A quantum dot of twelve unit cubes in two layers

Layer 1:
· · · · ·
· · · A ·
B C D E F
· · G H ·

Layer 2:
· · · I ·
· · · J ·
K · · L ·
· · · · ·

Layers are stacked along z, with x to the right and y up the page. Bound the lowest eigenvalue λ of the continuum −∇² in the union of A to L, with ψ = 0 on its surface. Then bound the probabilities of some well-occupied cubes.

Bounds, including those on probabilities, are rounded outwards (lower ones down, upper ones up). Gaps and the probabilities' ranges come from the printed bounds.

Enlarging the dot lowers λ, so the enclosing 5×4×2 box gives λ ≥ π²(1/25 + 1/16 + 1/4) ≥ 3.479. The ball of the same volume 12, with a radius just under 1.4203, lies lower too (Faber–Krahn), so λ ≥ π²/1.4203² ≥ 4.892. Along a wall-to-wall chord of length ℓ, the kinetic energy is at least π²/ℓ² per unit probability. Summed over the axis-parallel chords through a point, 1/ℓ² is 1/25 + 1/9 + 1/4 = 361/900 in E; 1/25 + 1/4 + 1 = 129/100 in B and D; 1/9 + 1/4 + 1 = 49/36 in A, H, J and L; 1/4 + 1/4 + 1 = 3/2 in G; 1/25 + 1 + 1 = 51/25 in C and F; 1/9 + 1 + 1 = 19/9 in I; and no less in K. So λ ≥ 361π²/900 ≥ 3.958.

A plane section, which costs at least its own lowest level (certified separately), can replace two of the chords. Each cube then pays for its section and for the chord normal to it.

normal | sections and their lower bounds | a cheapest cube | λ ≥
x | AEHIJL 4.49; BK, DG 12.33; C, F 19.73 | E: 4.49 + π²/25 | 4.88
y | BCDEFKL 8.03; AJ, GH 12.33; I 19.73 | E: 8.03 + π²/9 | 9.12
z | ABCDEFGH 4.14; IJL 10.96; K 19.73 | A: 4.14 + π²/4 | 6.60

The inscribed 1×2×2 box AEJL gives λ ≤ 3π²/2 ≤ 14.81. A better trial state mixes the normalized ground states of three boxes, each extended by zero: u₁ on AEJL (1×2×2, level 14.81), u₂ on DEGH (2×2×1, level 14.81) and u₃ on BCDEF (5×1×1, level 20.14). Where they overlap, (∫uᵢuⱼ, ∫∇uᵢ·∇uⱼ) is (0.114, 0.283) for u₁u₂; (0.164, 0.877) for u₁u₃; (0.442, 5.64) for u₂u₃. These are rounded to the safe side, and ψ = 10u₁ + 9u₂ + 2u₃ has ∫ψ² ≥ 227.992 and ∫|∇ψ|² ≤ 3050.23, so λ ≤ 13.38.

Hersch's method gives each shared face its own number p, and adds p∫ψ² over that face to the energy on one side and −p∫ψ² on the other, which changes nothing in total. Each cube then separates into intervals with these Robin coefficients at their ends (∞ at walls), and λ is at least the lowest cube's level. The table gives each interval's two coefficients and its ground state, with rounded constants and coordinates measured within the cube, and adds up the exact levels, each rounded down.

cube | x ends: ground state | y | z | level ≥
A | (∞, ∞): sin(πx) | (−1.6, ∞): sinh(1.43(1−y)) | (∞, 0.4): sin(1.79z) | 9.86 − 2.04 + 3.20 = 11.02
B | (∞, −2.2): sinh(2.14x) | (∞, ∞): sin(πy) | (∞, 2.9): sin(2.44z) | −4.58 + 9.86 + 5.96 = 11.24
C | (2.2, −2.9): cosh(2.90x + 0.99) | (∞, ∞): sin(πy) | (∞, ∞): sin(πz) | −8.43 + 9.86 + 9.86 = 11.29
D | (2.9, −1.8): sinh(1.78x + 0.71) | (1, ∞): sin(2.03(1−y)) | (∞, ∞): sin(πz) | −3.16 + 4.11 + 9.86 = 10.81
E | (1.8, 2.9): sin(1.80(1−x) + 0.56) | (1.7, 1.6): cos(1.60y − 0.82) | (∞, 1.8): sin(2.25z) | 3.24 + 2.56 + 5.04 = 10.84
F | (−2.9, ∞): sinh(2.88(1−x)) | (∞, ∞): sin(πy) | (∞, ∞): sin(πz) | −8.31 + 9.86 + 9.86 = 11.41
G | (∞, −0.6): sin(1.05x) | (∞, −1): y | (∞, ∞): sin(πz) | 1.10 + 9.86 = 10.96
H | (0.6, ∞): sin(1.88(1−x)) | (∞, −1.7): sinh(1.55y) | (∞, ∞): sin(πz) | 3.53 − 2.42 + 9.86 = 10.97
I | (∞, ∞): sin(πx) | (−2.9, ∞): sinh(2.88(1−y)) | (∞, ∞): sin(πz) | 9.86 − 8.31 + 9.86 = 11.41
J | (∞, ∞): sin(πx) | (−1, 2.9): sinh(0.788(1−y) + 0.28) | (−0.4, ∞): sin(1.26(1−z)) | 9.86 − 0.63 + 1.59 = 10.82
K | (∞, ∞): sin(πx) | (∞, ∞): sin(πy) | (−2.9, ∞): sinh(2.88(1−z)) | 9.86 + 9.86 − 8.31 = 11.41
L | (∞, ∞): sin(πx) | (∞, 1): sin(2.03y) | (−1.8, ∞): sinh(1.68(1−z)) | 9.86 + 4.11 − 2.82 = 11.15

Hence λ ≥ 10.81, set by D, which beats the planes' 9.12. Subdividing tightens this. Each row below uses the optimal p on its grid for the lower bound, and Rayleigh–Ritz with piecewise triquadratic functions for the upper one. Graded parts grow as 1:3:5 from both ends.

parts per side | numbers p | functions | lower | upper | gap/upper | time
1 | 13 | 27 | 10.93 | 12.39 | 12% | 20 ms
2 equal | 196 | 447 | 11.21 | 12.19 | 8.0% | 40 ms
4 equal | 1936 | 4767 | 11.59 | 12.07 | 4.0% | 0.4 s
4 graded | 1936 | 4767 | 11.71 | 12.04 | 2.7% | 0.4 s
6 graded | 6948 | 17567 | 11.84 | 12.02 | 1.5% | 2.7 s

Add a potential ±v where the ground state has probability P. As a trial state it gives λ(±v) ≤ λ ± vP, so with λ ≤ 12.02, Hersch's lower bounds on λ(+v) and λ(−v) confine P.

place | v | λ(+v) ≥ | λ(−v) ≥ | proved range of P | best trial state
E | 5 | 13.79 | 8.72 | 35.4% to 66.0% | 51.2%
L | 5 | 12.13 | 10.88 | 2.2% to 22.8% | 11.0%
D | 5 | 12.02 | 10.91 | at most 22.2% | 9.1%